3-state Potts model on the stuffed kagome lattice, with J₁, J₁′, J₂′ and J₃

The infinite stuffed kagome lattice consists of the integer points (x, y), of type A where x and y are both even and B elsewhere, with metric R² = x² + xy + y². Each site has one of 3 colours s, and H = Σ J δ(sᵢ, sⱼ), counting each pair once, with couplings labelled by symmetry class.

class | R² | example | pairs per site
1 | 1 | (0,0) to (1,0), A–B | 3/2
1′ | 1 | (1,0) to (0,1), B–B | 3/2
2′ | 3 | (−1,0) to (0,1), B–B | 3/2
3 | 4 | (0,1) to (2,1), B–B, ends share no class-1 neighbours | 3/2

Bound the ground-state energy per site, E₀, for (J₁, J₁′, J₂′, J₃) = (−12, 11, 10, 7), (−20, 5, 7, 9), (10, −6, 4, −1) and (3, 1, 1, 1).

With spatial averages P = ⟨δ(sᵢ, sⱼ)⟩, the energy per site is E = (3/2)J₁P₁ + (3/2)J₁′P₁′ + (3/2)J₂′P₂′ + (3/2)J₃P₃. An inequality that holds in every state of a small cluster can be averaged over all the cluster's symmetry images. That makes it a linear constraint on these moments in any configuration, periodic or not. Below, a, b, c, … are the values on a cluster's sites, in order, and brackets give the classes of their pairs. Each step adds a constraint that the last optimum violates, and minimizes E again. The steps were picked from a wider search, with the final certificate known.

For (−12, 11, 10, 7), E = −18P₁ + (33/2)P₁′ + 15P₂′ + (21/2)P₃. Term by term, E ≥ −18 at the moments (P₁, P₁′, P₂′, P₃) = (1, 0, 0, 0).
On the triangle a (−1,0), b (0,0), c (0,1) [ab, bc in class 1; ac in 2′], weights 1, −1, 1 give ⟨Σ N²⟩ = 3 − 4P₁ + 2P₂′ ≥ 1, or L₁ = 1 − 2P₁ + P₂′ ≥ 0. Here N is the total weight of the sites of one colour, and 3 integers with a given sum have the least Σ N² when as equal as possible. It was −1 at the last optimum; now linear programming gives E ≥ −9 at (1/2, 0, 0, 0).
On the rectangle a (1,0), b (0,1), c (2,1), d (1,2) [ab, cd in 1′; ac, bd in 2′; ad, bc in 3], unit weights give ⟨Σ N²⟩ = 4 + 4P₁′ + 4P₂′ + 4P₃ ≥ 4+1+1, or L₂ = −1 + 2P₁′ + 2P₂′ + 2P₃ ≥ 0. It was −1; now E ≥ −6 at (3/4, 0, 1/2, 0).
On the rhombus a (0,0), b (1,0), c (−1,1), d (0,1) [ab, ac, ad in 1; bd, cd in 1′; bc in 2′], weights −1, 1, 1, 1 give ⟨Σ N²⟩ = 4 − 6P₁ + 4P₁′ + 2P₂′ ≥ 1+1, or L₃ = 1 − 3P₁ + 2P₁′ + P₂′ ≥ 0. It was −3/4; now E ≥ −57/20 at (3/5, 3/10, 1/5, 0).
On the centred triangle a (1,−1), b (−1,0), c (0,0), d (0,1) [ac, bc, cd in 1; ab, ad, bd in 2′], weights 1, 1, −1, 1 give ⟨Σ N²⟩ = 4 − 6P₁ + 6P₂′ ≥ 1+1, or L₄ = 1 − 3P₁ + 3P₂′ ≥ 0. It was −1/5; now E ≥ −21/8 at (7/12, 1/4, 1/4, 0).
The certificate is E + 21/8 = (27/8)L₂ + (39/8)L₃ + (9/8)L₄ + (15/4)P₃, in which no term is negative. From above, a search of periodic cells suggests colour 1 at (0,0), (1,0), (3,0), (0,1), (0,3); colour 2 at (3,1), (1,2), (2,2), (3,2), (1,3); otherwise colour 3, with periods (4,0), (0,4) (16-site 2×2 cell). Per cell 14 of 24, 6 of 24, 6 of 24 and 0 of 24 pairs are alike, which matches the optimum, so E₀ = −21/8.
Relative to the ordering energy (a uniformly random configuration’s energy minus this one’s), 8 + 21/8 = 85/8, the gap went 145%, 60%, 32%, 2.1%, 0, and dropping one constraint reopens it to 32% (L₂), 32% (L₃) or 2.1% (L₄). For general couplings the multipliers are (3J₁ + 3J₁′ + 3J₂′)/8 on L₂, (3J₁′ − 3J₁ − 3J₂′)/8 on L₃, (3J₂′ − J₁ − 3J₁′)/8 on L₄ and (6J₃ − 3J₁ − 3J₁′ − 3J₂′)/4 on P₃. Varying J₁′ alone, the proof holds for 2 ≤ J₁′ ≤ 14. Below 2 the structure is beaten by colour 1 at (0,1), (0,3); colour 2 at (0,0), (1,0), (3,0), (3,1), (1,3); otherwise colour 3, with periods (4,0), (0,4) (16-site 2×2 cell), with moments (2/3, 1/3, 1/3, 0).

For (−20, 5, 7, 9), E = −30P₁ + (15/2)P₁′ + (21/2)P₂′ + (27/2)P₃. With L₁ to L₄, E ≥ −63/4 at (1, 1/2, 1, 0).
On (0,0), (1,0), (0,1) [ab, ac in 1; bc in 1′], weights −1, 1, 1 give ⟨Σ N²⟩ = 3 − 4P₁ + 2P₁′ ≥ 1, or L₅ = 1 − 2P₁ + P₁′ ≥ 0. It was −1/2; now E ≥ −14 at (2/3, 1/3, 1/3, 0).
The certificate is E + 14 = (17/2)L₁ + 2L₃ + (7/2)L₅ + (27/2)P₃. Take colour 1 at (0,1), (0,3); colour 2 at (0,0), (1,0), (3,0), (3,1), (1,3); otherwise colour 3, with periods (4,0), (0,4) (16-site 2×2 cell). Per cell 16 of 24, 8 of 24, 8 of 24 and 0 of 24 pairs are alike, which matches the optimum, so E₀ = −14.
Relative to the ordering energy, 1/2 + 14 = 29/2, the gap went 12%, 0, and dropping one constraint reopens it to 10% (L₁) or 12% (L₅). Dropping just L₃ costs nothing. The simpler choice of colour 1 at (0,1), (3,1), (1,2); colour 2 at (0,0), (1,0), (2,1), (1,3); otherwise colour 3, with periods (2,2), (−2,4) (12-site √3×√3 cell) has moments (1/2, 0, 1, 0), so the certificate's nonzero terms are L₁ = 1 and L₃ = 1/2, and it lies (17/2)·1 + 2·(1/2) = 19/2 above the lower bound.

For (10, −6, 4, −1), E = 15P₁ − 9P₁′ + 6P₂′ − (3/2)P₃. With L₁ to L₅, E ≥ −21/2 at (0, 1, 0, 1).
On (1,0), (−1,1), (0,1) [ac, bc in 1′; ab in 2′], weights 1, 1, −1 give ⟨Σ N²⟩ = 3 − 4P₁′ + 2P₂′ ≥ 1, or L₆ = 1 − 2P₁′ + P₂′ ≥ 0. It was −1; now E ≥ −6 at (0, 1/2, 0, 1).
On (1,0), (0,1), (2,1) [ab in 1′; ac in 2′; bc in 3], weights 1, −1, 1 give ⟨Σ N²⟩ = 3 − 2P₁′ + 2P₂′ − 2P₃ ≥ 1, or L₇ = 1 − P₁′ + P₂′ − P₃ ≥ 0. It was −1/2; now E ≥ −21/4 at (0, 1/2, 0, 1/2).
On the sites of L₄, unit weights give ⟨Σ N²⟩ = 4 + 6P₁ + 6P₂′ ≥ 4+1+1, or L₈ = −1 + 3P₁ + 3P₂′ ≥ 0. It was −1; now E ≥ −5 at (0, 2/3, 1/3, 2/3).
The certificate is E + 5 = (15/4)L₆ + (3/2)L₇ + (1/4)L₈ + (57/4)P₁. Take colour 1 at (0,0), (0,2); colour 2 at (0,1), (1,1); otherwise colour 3, with periods (2,0), (−2,4) (8-site cell). Per cell 0 of 12, 8 of 12, 4 of 12 and 8 of 12 pairs are alike, which matches the optimum, so E₀ = −5.
Relative to the ordering energy, 7/2 + 5 = 17/2, the gap went 65%, 12%, 2.9%, 0, and dropping one constraint reopens it to 29% (L₆), 5.9% (L₇) or 2.9% (L₈). As P₂′ = 1/3 + (1/3)L₈ − P₁, any configuration within ε of E₀ has 1/3 − (4/57)ε ≤ P₂′ ≤ 1/3 + (4/3)ε.

For (3, 1, 1, 1), E = (9/2)P₁ + (3/2)P₁′ + (3/2)P₂′ + (3/2)P₃. With L₁ to L₈, E ≥ 3/4 at (0, 0, 1/3, 1/6).
On the sites of L₃, unit weights give ⟨Σ N²⟩ = 4 + 6P₁ + 4P₁′ + 2P₂′ ≥ 4+1+1, or L₉ = −1 + 3P₁ + 2P₁′ + P₂′ ≥ 0. It was −2/3; now E ≥ 1 at (0, 1/3, 1/3, 0).
The certificate is E − 1 = (1/4)L₈ + (3/4)L₉ + (3/2)P₁ + (3/2)P₃. Take colour 1 at (0,0), (2,1), (0,2), (2,3); colour 2 at (1,0), (3,0), (1,1), (2,2), (3,3); otherwise colour 3, with periods (4,0), (0,4) (16-site 2×2 cell). Per cell 0 of 24, 8 of 24, 8 of 24 and 0 of 24 pairs are alike, which matches the optimum, so E₀ = 1.
Relative to the ordering energy, 3 − 1 = 2, the gap went 13%, 0, and dropping one constraint reopens it to 13% (L₈) or 13% (L₉). In this structure (0,3) and (0,1) and their periodic copies can each change at no cost, and no two share a term, so the residual entropy is at least (1/8) ln 2 per site.

The searches whose results were kept took 0.01 s, with candidate clusters and inequalities already listed.